Quenched free energy of a disordered hard-core gas on a ladder

No two neighbouring sites of an infinite two-leg ladder may both be occupied. A step adds a rung, with weight u for a particle on the first leg, v for one on the second, or w if it is empty. Steps are independently of type A with (u, v, w) = (3, 1, 1), B with (u, v, w) = (1, 3, 1) or C with (u, v, w) = (1, 1, 3), with probabilities 1/2, 1/4 and 1/4. Bound γ = lim ⟨ln Z⟩/N = −βf per step.

Bounds are rounded outwards (lower ones down, upper ones up), and the gaps between them come from the printed numbers.

The state is the last rung, 00, 10 or 01. From the old state (row) to the new (column), the transfer matrices are A = [1 3 1; 1 0 1; 1 3 0], B = [1 1 3; 1 0 3; 1 1 0] and C = [3 1 1; 3 0 1; 3 1 0].

By Jensen, averaging Z itself bounds γ from above: (1/2)A + (1/4)B + (1/4)C = [3 4 3; 3 0 3; 3 4 0]/2 has the characteristic polynomial 4λ³ − 6λ² − 33λ − 18 and top eigenvalue 3.9066, so γ ≤ 1.3627. Multiplying each type's matrix by some c > 0 only adds ⟨ln c⟩ to γ, but can improve this annealed bound (Morita). Annealing shifts the types' frequencies to 0.449, 0.238 and 0.313, and c = (10, 9, 7) counters that. It gives [25 38 27; 25 0 27; 25 38 0]/2, with eigenvalue 34.4439, and subtracting (1/2) ln 10 + (1/4) ln 9 + (1/4) ln 7 leaves γ ≤ 1.3523. Such weights on runs of 2 and 3 steps give 1.35007 and 1.34973. From below, ln Z is convex in the entries' logarithms, so each entry may be replaced by its geometric mean: [1.31607 1.73205 1.31607; 1.31607 0 1.31607; 1.31607 1.73205 0] has eigenvalue 3.4153, and γ ≥ 1.2282.

End the product of matrices with the column e = (2, 1, 1), which doesn't change γ. A step M after the k steps W multiplies Z by a weighted mean of the ratios of WMe's components to We's, whatever came earlier. So the mean logarithms of the least and greatest ratio bound γ.
k = 0: Ae = (6, 3, 5): 3 to 5; Be = (6, 5, 3): 3 to 5; Ce = (8, 7, 7): 4 to 7. So (3/4) ln 3 + (1/4) ln 4 ≤ γ ≤ (3/4) ln 5 + (1/4) ln 7, or 1.170 ≤ γ ≤ 1.694.
k = 1: AAe = (20, 11, 15): 3 to 11/3; ABe = (24, 9, 21): 3 to 21/5; ACe = (36, 15, 29): 5 to 6; BAe = (24, 21, 9): 3 to 21/5; BBe = (20, 15, 11): 3 to 11/3; BCe = (36, 29, 15): 5 to 6; CAe = (26, 23, 21): 3 to 23/7; CBe = (26, 21, 23): 3 to 23/7; CCe = (38, 31, 31): 31/7 to 19/4. So 1.218 ≤ γ ≤ 1.422.
k = 2: AAAe = (68, 35, 53): 35/11 to 53/15; AABe = (72, 45, 51): 17/5 to 45/11; AACe = (110, 65, 81): 27/5 to 65/11; ABAe = (96, 33, 87): 11/3 to 29/7; ABBe = (76, 31, 65): 65/21 to 31/9; ABCe = (138, 51, 123): 17/3 to 41/7; ACAe = (116, 47, 95): 47/15 to 95/29; ACBe = (112, 49, 89): 89/29 to 49/15; ACCe = (162, 69, 131): 9/2 to 23/5; BAAe = (76, 65, 31): 65/21 to 31/9; BABe = (96, 87, 33): 11/3 to 29/7; BACe = (138, 123, 51): 17/3 to 41/7; BBAe = (72, 51, 45): 17/5 to 45/11; BBBe = (68, 53, 35): 35/11 to 53/15; BBCe = (110, 81, 65): 27/5 to 65/11; BCAe = (112, 89, 49): 89/29 to 49/15; BCBe = (116, 95, 47): 47/15 to 95/29; BCCe = (162, 131, 69): 9/2 to 23/5; CAAe = (86, 75, 71): 75/23 to 71/21; CABe = (102, 93, 81): 27/7 to 93/23; CACe = (152, 137, 123): 76/13 to 137/23; CBAe = (102, 81, 93): 27/7 to 93/23; CBBe = (86, 71, 75): 75/23 to 71/21; CBCe = (152, 123, 137): 76/13 to 137/23; CCAe = (122, 99, 101): 99/31 to 101/31; CCBe = (122, 101, 99): 99/31 to 101/31; CCCe = (176, 145, 145): 88/19 to 145/31. So 1.313 ≤ γ ≤ 1.392.

Gaps are relative to the plain annealed bound's excess over the last row's midpoint, 0.0131.
k | sequences | γ ≥ | γ ≤ | gap | time
2 | 27 | 1.313 | 1.392 | 603% | <0.01 s
3 | 81 | 1.332 | 1.366 | 260% | <0.01 s
4 | 243 | 1.342 | 1.357 | 115% | <0.01 s
5 | 729 | 1.3467 | 1.3525 | 44% | <0.01 s
6 | 2,187 | 1.3484 | 1.3509 | 19% | 0.01 s
7 | 6,561 | 1.3491 | 1.3502 | 8.4% | 0.04 s
8 | 19,683 | 1.34942 | 1.34985 | 3.3% | 0.1 s
10 | 177,147 | 1.349599 | 1.349673 | 0.56% | 1 s

The periodic chain ABCA = [81 192 74; 30 75 26; 72 168 67] grows at 1.3462 per step, below γ. Long pure stretches, with eigenvalues 3.3539, 3.3539 and 2 + √7, give 1.2916, below γ.